Bounds on the lowest ²A₁ and ⁴E levels of HeH₄³⁺ (centred tetrahedron, R = 2 bohr)

Three electrons move in the continuum around fixed nuclei: He, H(2), H(3) and H(4) form a regular tetrahedron, at a distance R from H(1) at its centre, where R = 2. In atomic units Ĥ = h₁ + h₂ + h₃ + 1/r₁₂ + 1/r₁₃ + 1/r₂₃, with h = −∇²/2 − 1/r_H(1) − 2/r_He − 1/r_H(2) − 1/r_H(3) − 1/r_H(4). Energies omit the nuclear repulsion, 3·1/2 + 2/2 + 3·1/3.266 + 3·2/3.266 ≈ 5.256. The point group is C3v, with H(1) at (0, 0, 0.33), He at (0, 0, −1.67) and H(2) at (1.89, 0, 1.00) and the others placed by symmetry. In each of the sectors ²A₁ (totally symmetric) and ⁴E (transforming like x), the levels are E₀ ≤ E₁ ≤ …, with each multiplet counted once. Enclose E₀.

Bounds are rounded outwards (lower ones and ρ down, upper ones up). Percentage gaps come from the printed numbers.

The simplest bound unites the centres. With the hydrogen-like g_A = −∇²/2 − 6/r_A, h = (1/6)g_H(1) + (1/3)g_He + (1/6)g_H(2) + (1/6)g_H(3) + (1/6)g_H(4), so dropping the repulsion and filling each g's shells gives at least −40.5 for doublets (1s² 2s) and −27 for quartets (1s 2s 2p). The states of h below −0.83 are counted by the eigenvalues above 1 of its Birman–Schwinger kernel. Expanding that in 1925 Sturmians, with a bound on the rest, shows that eigenvalue number 28 is at most 0.977, so there are only 27: 10×a₁ + 8×e + a₂. Gaussian orbitals |i⟩ approximate those, and 2×a₁ + e more allow for correlation. Bounds on their residuals prove h ≥ Σ eᵢ|i⟩⟨i| − 0.83(1 − P), where P projects on all 31. These are the main ones used below, with their radius about the centre of charge, their mean inverse distance from each kind of centre (which shows where they sit) and their e:

orbital | √⟨r²⟩ | ⟨1/r_H(1)⟩ | ⟨1/r_He⟩ | ⟨1/r_H(2)⟩ | e
1a₁ | 1.72 | 0.60 | 1.85 | 0.33 | −3.473
2a₁ | 1.51 | 1.11 | 0.66 | 0.51 | −2.803
1e | 2.14 | 0.57 | 0.39 | 0.57 | −2.187
3a₁ | 2.33 | 0.71 | 0.46 | 0.52 | −1.911
2e | 2.5 | 0.45 | 0.55 | 0.41 | −1.691
4a₁ | 2.5 | 0.57 | 0.48 | 0.40 | −1.680
3e | 2.8 | 0.43 | 0.36 | 0.39 | −1.462
1a₂ | 3.7 | 0.32 | 0.27 | 0.32 | −1.017

Without repulsion a configuration has its bare energy, the sum of its e. Bazley's projection restores part of the repulsion: by Cauchy–Schwarz, 1/r₁₂ is at least the operator that is (Q r₁₂ Q)⁻¹ on a set Q of orbital pairs and 0 elsewhere. One use of it is to split Ĥ into pairs, as half the sum of hᵢ + hⱼ + 2/rᵢⱼ. Each term is then above −5.437 (³A₁) as a triplet and −5.538 (¹A₁) as a singlet. That gives (3/4)(−5.437 − 5.538) ≥ −8.232 for doublets, which have on average 3/2 pairs of each kind, and (3/2)(−5.437) ≥ −8.156 for quartets, whose three pairs are all triplets. With the three projected repulsions kept together, a state with an electron outside P is only known to lie above the other two electrons' bound plus that electron's −0.83. That is a ceiling on the bounds, at −6.104 − 0.83 = −6.934 for doublets and −5.843 − 0.83 = −6.673 for quartets. With all pairs in Q, the sectors with the lowest bounds are:

sector | lowest configuration | bare | configurations | E₀ ≥
²A₁ | (1a₁)² 2a₁ | −3.473 − 3.473 − 2.803 = −9.749 | 1877 | −7.931
²E | (1a₁)² 1e | −3.473 − 3.473 − 2.187 = −9.133 | 3303 | −7.541
²A₂ | (1a₁)² 1a₂ | −3.473 − 3.473 − 1.017 = −7.963 | 1437 | ceiling
⁴E | 1a₁ 2a₁ 1e | −3.473 − 2.803 − 2.187 = −8.463 | 1494 | −7.276
⁴A₁ | 1a₁ 2a₁ 3a₁ | −3.473 − 2.803 − 1.911 = −8.187 | 781 | −6.986
⁴A₂ | 1a₁ (1e)² | −3.473 − 2.187 − 2.187 = −7.847 | 726 | −6.780

The next bare energies in ²A₁ are 1a₁ (2a₁)² at −9.079, (1a₁)² 3a₁ at −8.857 and (1a₁)² 4a₁ at −8.626. The next bare energies in ⁴E are 1a₁ 2a₁ 2e at −7.967, 1a₁ 2a₁ 3e at −7.738 and 1a₁ 1e 3a₁ at −7.571. With Q limited to pairs of the lowest orbitals (28 s in all), the ceiling and the first two levels' bounds are:

orbitals | ²A₁ ceiling | E₀ ≥ | E₁ ≥ | ⁴E ceiling | E₀ ≥ | E₁ ≥
2 | −6.975 | −8.057 | −8.018 | −6.698 | −8.056 | −7.573
4 | −6.974 | −8.056 | −8.014 | −6.698 | −7.560 | −7.331
5 | −6.969 | −8.000 | −7.820 | −6.684 | −7.546 | −7.317
8 | −6.962 | −7.985 | −7.616 | −6.683 | −7.316 | −7.303
12 | −6.951 | −7.968 | −7.600 | −6.678 | −7.292 | −7.058
19 | −6.949 | −7.964 | −7.596 | −6.677 | −7.285 | −6.800
27 | −6.945 | −7.955 | −7.587 | −6.675 | −7.280 | −6.745
28 | −6.942 | −7.946 | −7.580 | −6.674 | −7.279 | −6.744
31 | −6.934 | −7.931 | −7.569 | −6.673 | −7.276 | −6.740

For a normalized ψ of K symmetrized correlated Gaussians, λ = ⟨Ĥ⟩ is an upper bound and r = (Ĥ − λ)ψ is the residual. If λ < ρ ≤ E₁, then (Ĥ − E₀)(Ĥ − ρ) ≥ 0, which gives Temple's E₀ ≥ λ − ‖r‖²/(ρ − λ). Even with half its kinetic energy, h is certified to stay above −6.7. So with T the electrons' kinetic energy and any s > 0, Ĥ + c ≥ (T + s)/2 for c = 20.1 + s/2. Dividing the product by Ĥ + c discounts the residual's short wavelengths, and gives the weighted bound E₀ ≥ λ − μ(ρ + c)/(ρ − λ) for a certified μ ≥ 2⟨r|(T + s)⁻¹|r⟩. Both norms are rounded up far enough to cover the rounding of λ.

²A₁ has ρ = −7.569, s = 5 and c = 22.6:

K | λ | ‖r‖² | μ | Temple's bound | weighted bound | seconds
2 | −7.603 | 6.86 | 0.224 | −209.4 | −106.631 | 0.3
4 | −7.695 | 5.28 | 0.130 | −49.6 | −23.204 | 0.6
8 | −7.767 | 4.37 | 0.0859 | −29.9 | −14.289 | 1.8
16 | −7.802 | 2.88 | 0.0429 | −20.2 | −10.570 | 4.4
32 | −7.824 | 1.89 | 0.0147 | −15.24 | −8.691 | 17
64 | −7.830 | 1.18 | 0.00477 | −12.36 | −8.105 | 47
128 | −7.8326 | 0.740 | 0.00146 | −10.64 | −7.9159 | 150

In the last row ρ − λ = 0.2636, so the weighted bound subtracts 0.00146·15.031/0.2636 ≤ 0.0833.

⁴E has ρ = −6.74, s = 5 and c = 22.6:

K | λ | ‖r‖² | μ | Temple's bound | weighted bound | seconds
2 | −7.034 | 5.57 | 0.217 | −26.0 | −18.741 | 0.2
4 | −7.140 | 5.40 | 0.157 | −20.7 | −13.366 | 0.4
8 | −7.209 | 3.42 | 0.0566 | −14.51 | −9.124 | 0.9
16 | −7.236 | 2.06 | 0.0215 | −11.39 | −7.924 | 3.0
32 | −7.247 | 1.42 | 0.00811 | −10.05 | −7.501 | 11
64 | −7.2514 | 0.828 | 0.00279 | −8.88 | −7.3380 | 47
128 | −7.2524 | 0.469 | 0.000724 | −8.168 | −7.2749 | 170

In the last row ρ − λ = 0.5124, so the weighted bound subtracts 0.000724·15.86/0.5124 ≤ 0.0225.

Here are the lower bounds together. In brackets is each one's gap to the best upper bound, relative to the ionization energy (the ion's ground energy, from a separate trial function, less this level's upper bound: −6.055 + 7.832 = 1.777 for ²A₁) and the mean electron repulsion (1.132 for ⁴E).

method | ²A₁ | ⁴E
united centres | −40.5 (1838%) | −27 (1744%)
bare | −9.749 (108%) | −8.463 (107%)
pairs | −8.232 (22%) | −8.156 (80%)
Bazley, 31 orbitals | −7.931 (5.5%) | −7.276 (2.1%)
Temple | −10.64 (158%) | −8.168 (81%)
weighted | −7.9159 (4.7%) | −7.2749 (2.0%)
E₀ ∈ | [−7.9159, −7.8326] | [−7.2749, −7.2524]

⁴E − ²A₁ is in [0.5577, 0.6635], and the first row whose bound on ⁴E proves that order is "Bazley, 31 orbitals". Adding at least 5.255 for the centres puts ²A₁ above −2.661, at least 0.686 above separated ground-state He + H + H⁺ + H⁺ + H⁺ (at most −(2 − 5/16)² − 1/2 ≤ −3.347, by a screened 1s² trial function). Adding at least 5.255 for the centres puts ⁴E above −2.020, at least 0.980 above separated ground-state He⁺ + H + H + H⁺ + H⁺ (−2 − 1/2 − 1/2 = −3). The lowest doublet is ²A₁, as the same methods give ²E ≥ −7.541 and at least −6.934 in every other sector. The lowest quartet is ⁴E, as the same methods give ⁴A₁ ≥ −6.986 and ⁴A₂ ≥ −6.780. The last trial functions have these means, which are not bounds (Σ runs over the electrons or their pairs, and equivalent centres are averaged):

state | kinetic energy | r₁₂ | Σ1/rᵢⱼ | Σ1/r_H(1) | Σ1/r_He | Σ1/r_H(2)
²A₁ | 3.429 | 2.40 | 1.650 | 2.196 | 3.480 | 1.252
⁴E | 3.532 | 2.97 | 1.132 | 2.044 | 2.778 | 1.439